Concavity in a coupling for Rydberg atoms with blockade on a wheel with five spokes

The bonds ⟨ij⟩ are 1–2, 1–5, 1–6, 2–3, 2–6, 3–4, 3–6, 4–5, 4–6, 5–6. Each atom is 0 or 1 (excited, at energy δ), and bonded atoms are never both excited. Each allowed flip has amplitude −g. Bound the lowest eigenvalue E(δ) over the whole range given, and at its midpoint the ground-state mean O of dH/dδ, which is the number of excited sites.
  (a) g = 1; −7 ≤ δ ≤ −1
  (b) g = 2 on site 6 and 1 elsewhere; −5 ≤ δ ≤ −3
  (c) g = 1; −5 ≤ δ ≤ −1
  (d) g = 1; −3 ≤ δ ≤ −1

Bounds are rounded outwards (lower ones down, upper ones up). Percentages come from the rounded numbers as printed.

(a) No off-diagonal element is positive, so by Perron–Frobenius some ground state is nonnegative and has every symmetry. Up to the site permutations (1 2 3 4 5) and (1 2)(3 5), the amplitudes (with their weights) are ψ₁ on 000000 (1), ψ₂ on 100000 (5), ψ₃ on 000001 (1), ψ₄ on 101000 (5). The weight w counts the configurations that share an amplitude. H is symmetric for the squared norm Σ wψ², and ⟨H⟩ = Σ wψ(Hψ)/Σ wψ². On the amplitudes, H acts as
  (Hψ)₁ = −5ψ₂ − ψ₃
  (Hψ)₂ = −ψ₁ + δψ₂ − 2ψ₄
  (Hψ)₃ = −ψ₁ + δψ₃
  (Hψ)₄ = −2ψ₂ + 2δψ₄

For any positive ψ, the lowest level is a weighted average of the entry-by-entry ratios Hψ/ψ, as the overlap of ψ with that nonnegative ground state shows. So the least ratio is a lower bound (Barta). Barta's bound at the two ends:
  at δ = −7, ψ = (5, 14, 1, 50) gives Hψ = (−71, −203, −12, −728) and E ≥ −14.56
  at δ = −1, ψ = (56, 43, 18, 40) gives Hψ = (−233, −179, −74, −166) and E ≥ −179/43 ≥ −4.17
A minimum of linear functions is concave, so in between E lies above the chord through these bounds: E ≥ −2.443 + 1.731δ, with its left end kept and its slope rounded down.

The trial state (4, 7, 1, 15) gives
  E ≤ [−144 − 1190 − 4 − 1050 + (245 + 1 + 2250)δ]/(16 + 245 + 1 + 1125) = (−2388 + 2496δ)/1387,
so −9.367 ≤ E(−4) ≤ −8.91. The midpoint's ground state is a trial state at both ends, so E(midpoint ± s) ≤ E(midpoint) ± sO. Thus (−4.17 + 8.91)/3 ≤ O ≤ (−8.91 + 14.56)/3, or 1.580 ≤ O ≤ 1.884. Numerically (uncertified) E(−4) ≈ −8.920 and O ≈ 1.804, so the range is 17% of |O|.

(b) Now
  (Hψ)₁ = −5ψ₂ − 2ψ₃
  (Hψ)₂ = −ψ₁ + δψ₂ − 2ψ₄
  (Hψ)₃ = −2ψ₁ + δψ₃
  (Hψ)₄ = −2ψ₂ + 2δψ₄

Barta's bound at the two ends:
  at δ = −5, ψ = (8, 16, 3, 42) gives Hψ = (−86, −172, −31, −452) and E ≥ −226/21 ≥ −10.77
  at δ = −3, ψ = (26, 32, 13, 54) gives Hψ = (−186, −230, −91, −388) and E ≥ −115/16 ≥ −7.19
The chord gives E ≥ −1.82 + 1.79δ.

The trial state (3, 5, 1, 11) gives
  E ≤ [−81 − 625 − 6 − 550 + (125 + 1 + 1210)δ]/(9 + 125 + 1 + 605) = (−1262 + 1336δ)/740,
so −8.980 ≤ E(−4) ≤ −8.92. The ends then give (−7.19 + 8.92) ≤ O ≤ (−8.92 + 10.77), or 1.730 ≤ O ≤ 1.850. Numerically E(−4) ≈ −8.928 and O ≈ 1.797, so the range is 6.7% of |O|.

(c) Now
  (Hψ)₁ = −5ψ₂ − ψ₃
  (Hψ)₂ = −ψ₁ + δψ₂ − 2ψ₄
  (Hψ)₃ = −ψ₁ + δψ₃
  (Hψ)₄ = −2ψ₂ + 2δψ₄

Barta's bound at the two ends:
  at δ = −5, ψ = (4, 8, 1, 21) gives Hψ = (−41, −86, −9, −226) and E ≥ −226/21 ≥ −10.77
  at δ = −1, ψ = (56, 43, 18, 40) gives Hψ = (−233, −179, −74, −166) and E ≥ −179/43 ≥ −4.17
The chord gives E ≥ −2.52 + 1.65δ.

The trial state (5, 7, 1, 12) gives
  E ≤ [−180 − 1015 − 5 − 840 + (245 + 1 + 1440)δ]/(25 + 245 + 1 + 720) = (−2040 + 1686δ)/991,
so −7.470 ≤ E(−3) ≤ −7.16. The ends then give (−4.17 + 7.16)/2 ≤ O ≤ (−7.16 + 10.77)/2, or 1.495 ≤ O ≤ 1.805. Numerically E(−3) ≈ −7.163 and O ≈ 1.702, so the range is 18% of |O|.

(d) Now
  (Hψ)₁ = −5ψ₂ − ψ₃
  (Hψ)₂ = −ψ₁ + δψ₂ − 2ψ₄
  (Hψ)₃ = −ψ₁ + δψ₃
  (Hψ)₄ = −2ψ₂ + 2δψ₄

Barta's bound at the two ends:
  at δ = −3, ψ = (23, 31, 6, 53) gives Hψ = (−161, −222, −41, −380) and E ≥ −380/53 ≥ −7.17
  at δ = −1, ψ = (56, 43, 18, 40) gives Hψ = (−233, −179, −74, −166) and E ≥ −179/43 ≥ −4.17
The chord gives E ≥ −2.67 + 1.5δ.

The trial state (7, 7, 2, 9) gives
  E ≤ [−259 − 875 − 14 − 630 + (245 + 4 + 810)δ]/(49 + 245 + 4 + 405) = (−1778 + 1059δ)/703,
so −5.670 ≤ E(−2) ≤ −5.54. The ends then give (−4.17 + 5.54) ≤ O ≤ (−5.54 + 7.17), or 1.370 ≤ O ≤ 1.630. Numerically E(−2) ≈ −5.543 and O ≈ 1.522, so the range is 17% of |O|.